13 pairs in 20 levels of a Dirac cone, with constant pairing

A grain has 20 twofold levels at ε₁, …, ε₂₀ = 0, 0.5, 0.9, 1.4, 1.9, 2.5, 3.1, 3.7, 4.4, 5.2, 6.1, 7.2, 8.8, 13.2, 14.9, 16, 16.9, 17.7, 18.4, 19. With b_i† creating a pair in level i and n_i = b_i†b_i = 0 or 1, H = Σ 2ε_i n_i − Σ G_ij b_i†b_j, where G_ij = 0.3 for all i and j. Bound the lowest energy E of 26 electrons that are all paired (77,520 states).

Bounds are rounded outwards (lower ones down, upper ones up). Gaps come from the printed numbers.

The best single filling of 13 levels gives E ≤ 91.4 − 3.9 = 87.5. Second-order perturbation theory lowers that by 0.3²/8.8 + 0.3²/12 + 0.3²/12.2 + 0.3²/14.2 + … (91 terms) ≈ 0.339, to 87.161, which the bounds below show to be over E. ⟨H⟩ is linear in the positive matrix P_ij = ⟨b_i†b_j⟩ of trace 13, and a single pair's energies are ≥ −1.01, 0.56, 1.50, 2.50, 3.53, …, so E ≥ 13·(−1.01) = −13.13. Yang's cap of 13·8/20 = 26/5 on P's eigenvalues gives E ≥ (26/5)·(−1.01) + (26/5)·0.56 + (13/5)·1.50 ≥ 1.56.

Projected BCS gives E ≤ 87.0573 and diagonalization gives E ≤ 87.0518, a gain of 0.4482 on the single filling, and gaps are shares of that. Minimizing ⟨H⟩ under more and more conditions that every state obeys (⪰ 0 marks a Gram matrix) gives lower bounds:
(1) P ⪰ 0, ⟨n_i⟩ ≤ 1 and Σ⟨n_i⟩ = 13 (210 moments, 60 ms): E ≥ 34.6035, gap 11702%. This optimum has |P(1,2)| = 1.00, above √((1 − ⟨n₁⟩)(1 − ⟨n₂⟩)) = √((1 − 1.00)(1 − 1.00)), which (2) forbids.
(2) Holes, ⟨b_i b_j†⟩ ⪰ 0 (210 moments, 60 ms): E ≥ 87.0489, gap 0.65%.
(3) Positive density matrices for all 190 sets of two levels (400 moments, 0.6 s): E ≥ 87.0489, no gain to these digits.
(4) ⟨n_i n_j⟩ ⪰ 0 and Σ_j ⟨n_i n_j⟩ = 13⟨n_i⟩ (400 moments, 0.6 s): E ≥ 87.0491, gap 0.60%.
(5) The 40 matrices ⟨m b_i†b_j + (1 − m) b_j b_i†⟩ ⪰ 0, with m = n_k or 1 − n_k and i, j ≠ k (400 moments, 1 s): E ≥ 87.0491, no gain to these digits.
At (5), dropping (2) gives 87.0386, (3) gives 87.0489 and (4) gives 87.0489.

Some of the moments at some of these optima (uncertified), beside the trial states':
optimum | (1) | (2) | (4) | projected BCS | diagonalization
⟨n₁⟩ | 1.00 | 1.00 | 1.00 | 1.00 | 1.00
⟨n₁₀⟩ | 1.00 | 1.00 | 1.00 | 1.00 | 1.00
⟨n₁₁⟩ | 1.00 | 1.00 | 1.00 | 1.00 | 1.00
⟨n₁₂⟩ | 1.00 | 1.00 | 1.00 | 1.00 | 1.00
⟨n₁₃⟩ | 0.67 | 0.99 | 0.99 | 0.99 | 0.99
⟨n₁₄⟩ | 0.09 | 0.01 | 0.01 | 0.01 | 0.01
⟨n₁₅⟩ | 0.06 | 0.01 | 0.01 | 0.005 | 0.01
⟨n₁₆⟩ | 0.05 | 0.004 | 0.004 | 0.004 | 0.004
⟨n₁₇⟩ | 0.04 | 0.003 | 0.003 | 0.003 | 0.003
⟨n₂₀⟩ | 0.03 | 0.002 | 0.002 | 0.002 | 0.002
P(13,1) | 0.82 | 0.003 | 0.003 | 0.002 | 0.003
P(13,12) | 0.82 | 0.01 | 0.01 | 0.005 | 0.005
P(13,14) | 0.25 | 0.05 | 0.05 | 0.04 | 0.05
P(13,15) | 0.20 | 0.04 | 0.04 | 0.03 | 0.03
P(13,20) | 0.14 | 0.02 | 0.02 | 0.02 | 0.02
P's top eigenvalue | 13.00 | 1.05 | 1.05 | 1.05 | 1.05

So E is 87.0491 to 87.0518, with the lower bound from step (4), whose own certificate isn't printed. Other sectors are bounded by separate runs of step (5) and of the trial states. With levels 13 and 14 blocked by single electrons (energy 8.8 + 13.2) and twelve pairs in the rest, the total is 91.9055 to 91.9062. Breaking that pair changes the energy by 4.8537 to 4.8571, against 4.4 without interaction. With levels 12 and 14 blocked by single electrons (energy 7.2 + 13.2) and twelve pairs in the rest, the total is 93.4963 to 93.4972. Breaking that pair changes the energy by 6.4445 to 6.4481, against 6 without interaction.